A one-dimensional mixture of four Bose gases with contact repulsion

Spinless particles fill an infinite line, with ħ = 1, total density 1 and pair potentials λc δ(x − x′). We bound the ground-state energy per particle, E, at λ = 0.05, 0.1, 0.5 and 10.

Species | Density | Mass | c with A | c with B | c with C | c with D
A (boson) | 0.3 | 1 | 4 | 1 | 0 | 1
B (boson) | 0.1 | 1 | 1 | 8 | 3 | 1
C (boson) | 0.4 | 1 | 0 | 3 | 3 | 1
D (boson) | 0.2 | 1 | 1 | 1 | 1 | 2

Bounds on E and e(γ) are rounded outwards (lower ones down, upper ones up). Gaps come from the printed numbers.

A Lieb–Liniger gas of density n, inverse mass μ and coupling g has the energy density μn³e(γ)/2, with γ = g/(μn). Here e rises from γ at weak coupling to π²/3, and is enclosed from its integral equation, at the unrounded γ. The lowest state of any symmetry is bosonic, so this is a lower bound for any set of species that share μ and g. Split H into such pieces, where the μ's of those that hold a species add to at most its 1/mass, and the g's of those that hold a pair to at most its λc. The pieces' energies add to a lower bound.

λ | Piece | n | μ | g | γ | e(γ) ≥ | Energy
0.05 | ABD | 0.6 | 0.004 | 0.00088 | 0.367 | 0.28107 | 0.000121
0.05 | BCD | 0.7 | 0.36 | 0.04912 | 0.195 | 0.16085 | 0.009931
0.05 | AB | 0.4 | 0.14 | 0.04912 | 0.877 | 0.57748 | 0.002587
0.05 | AD | 0.5 | 0.41 | 0.04912 | 0.240 | 0.19353 | 0.004959
0.05 | BC | 0.5 | 0.496 | 0.1 | 0.403 | 0.30500 | 0.009455
0.05 | CD | 0.6 | 0.142 | 0.000879 | 0.0103 | 0.0098790 | 0.000152
0.05 | A | 0.3 | 0.446 | 0.10088 | 0.754 | 0.51238 | 0.003085
0.05 | C | 0.4 | 0.002 | 0.000001 | 0.00125 | 0.0012096 | 8×10⁻⁸
0.05 | D | 0.2 | 0.084 | 0.000001 | 0.0000595 | 0.000057602 | 2×10⁻⁸
So E ≥ 0.03029. Unused coupling: BB 0.20088, BC 0.00088, CD 0.000001.
0.1 | ABD | 0.6 | 0.018 | 0.0072 | 0.667 | 0.4640 | 0.00090
0.1 | BCD | 0.7 | 0.34 | 0.0928 | 0.390 | 0.2963 | 0.01728
0.1 | AB | 0.4 | 0.13 | 0.0928 | 1.78 | 0.9729 | 0.00405
0.1 | AD | 0.5 | 0.39 | 0.0928 | 0.476 | 0.3510 | 0.00856
0.1 | BC | 0.5 | 0.512 | 0.2 | 0.781 | 0.5271 | 0.01687
0.1 | CD | 0.6 | 0.148 | 0.0072 | 0.0811 | 0.07170 | 0.00115
0.1 | A | 0.3 | 0.462 | 0.2072 | 1.49 | 0.8602 | 0.00537
So E ≥ 0.0541. Unused coupling: BB 0.4072, BC 0.0072.
0.5 | ABD | 0.6 | 0.052 | 0.083 | 2.66 | 1.258 | 0.0071
0.5 | BCD | 0.7 | 0.36 | 0.417 | 1.65 | 0.9237 | 0.0570
0.5 | AB | 0.4 | 0.093 | 0.417 | 11.2 | 2.389 | 0.0071
0.5 | AD | 0.5 | 0.44 | 0.417 | 1.90 | 1.013 | 0.0279
0.5 | BC | 0.5 | 0.494 | 1 | 4.05 | 1.594 | 0.0492
0.5 | CD | 0.6 | 0.144 | 0.0825 | 0.955 | 0.6168 | 0.0096
0.5 | A | 0.3 | 0.415 | 1.083 | 8.70 | 2.209 | 0.0124
0.5 | B | 0.1 | 0.001 | 2.083 | 20800 | 3.288 | 2×10⁻⁶
0.5 | C | 0.4 | 0.002 | 0.0005 | 0.625 | 0.4402 | 0.00003
0.5 | D | 0.2 | 0.004 | 0.0005 | 0.625 | 0.4402 | 7×10⁻⁶
So E ≥ 0.170. Unused coupling: BC 0.083, CD 0.0005.
10 | BCD | 0.7 | 0.88 | 10 | 16.2 | 2.616 | 0.3948
10 | AD | 0.5 | 0.115 | 10 | 174 | 3.215 | 0.0231
10 | BC | 0.5 | 0.115 | 20 | 348 | 3.252 | 0.0234
10 | A | 0.3 | 0.885 | 30 | 113 | 3.176 | 0.0379
10 | B | 0.1 | 0.005 | 50 | 100000 | 3.288 | 8×10⁻⁶
So E ≥ 0.479. Unused coupling: AB 10.

From above, a group of species shares one Lieb–Liniger wavefunction, with μ averaged over its particles and g over its pairs. Groups that overlap are independent, and add the mean field λc n n′ for each two of their species. Separate domains divide the line; n is then the density inside one, and its energy is weighted by its share.

λ | Group | Domain (share) | n | μ | g | γ | e(γ) ≤ | Energy
0.05 | A | 1 (1) | 0.3 | 1 | 0.2 | 0.667 | 0.4641 | 0.006265
0.05 | BC | 1 (1) | 0.5 | 1 | 0.16 | 0.320 | 0.2498 | 0.015613
0.05 | D | 1 (1) | 0.2 | 1 | 0.1 | 0.500 | 0.3660 | 0.001464
Mean field adds 0.009500, so E ≤ 0.03285.
0.1 | A | 1 (1) | 0.3 | 1 | 0.4 | 1.33 | 0.7925 | 0.01070
0.1 | BC | 1 (1) | 0.5 | 1 | 0.32 | 0.640 | 0.4490 | 0.02806
0.1 | D | 1 (1) | 0.2 | 1 | 0.2 | 1.00 | 0.6393 | 0.00256
Mean field adds 0.01900, so E ≤ 0.0604.
0.5 | A | 1 (0.67) | 30/67 | 1 | 2 | 4.47 | 1.676 | 0.0504
0.5 | C | 1 (0.67) | 40/67 | 1 | 1.5 | 2.51 | 1.216 | 0.0867
0.5 | B | 2 (0.33) | 10/33 | 1 | 4 | 13.2 | 2.496 | 0.0115
0.5 | D | 2 (0.33) | 20/33 | 1 | 1 | 1.65 | 0.9220 | 0.0339
Mean field adds 0.0303, so E ≤ 0.213.
10 | A | 1 (0.61) | 30/61 | 1 | 40 | 81.3 | 3.134 | 0.1137
10 | C | 1 (0.61) | 40/61 | 1 | 30 | 45.8 | 3.021 | 0.2598
10 | BD | 2 (0.39) | 10/13 | 1 | 200/9 | 28.9 | 2.880 | 0.2556
So E ≤ 0.630.

Method | λ = 0.05 | λ = 0.1 | λ = 0.5 | λ = 10
E ≥, pieces of one species (0.1 s per λ) | 0.01769 | 0.0306 | 0.084 | 0.157
E ≥, pieces of up to two species (0.09 s) | 0.02818 | 0.0502 | 0.156 | 0.397
E ≥, pieces of up to three species (0.1 s) | 0.03029 | 0.0541 | 0.170 | 0.479
E ≥, pieces of up to four species (0.1 s) | 0.03029 | 0.0541 | 0.170 | 0.479
E ≤, all independent | 0.03320 | 0.0617 | 0.240 | 3.258
E ≤, one group | 0.03583 | 0.0681 | 0.272 | 1.308
E ≤, all apart | 0.07113 | 0.1310 | 0.460 | 1.455
E ≤, best grouping | 0.03285 | 0.0604 | 0.213 | 0.630
best gap/upper bound | 7.8% | 10% | 20% | 24%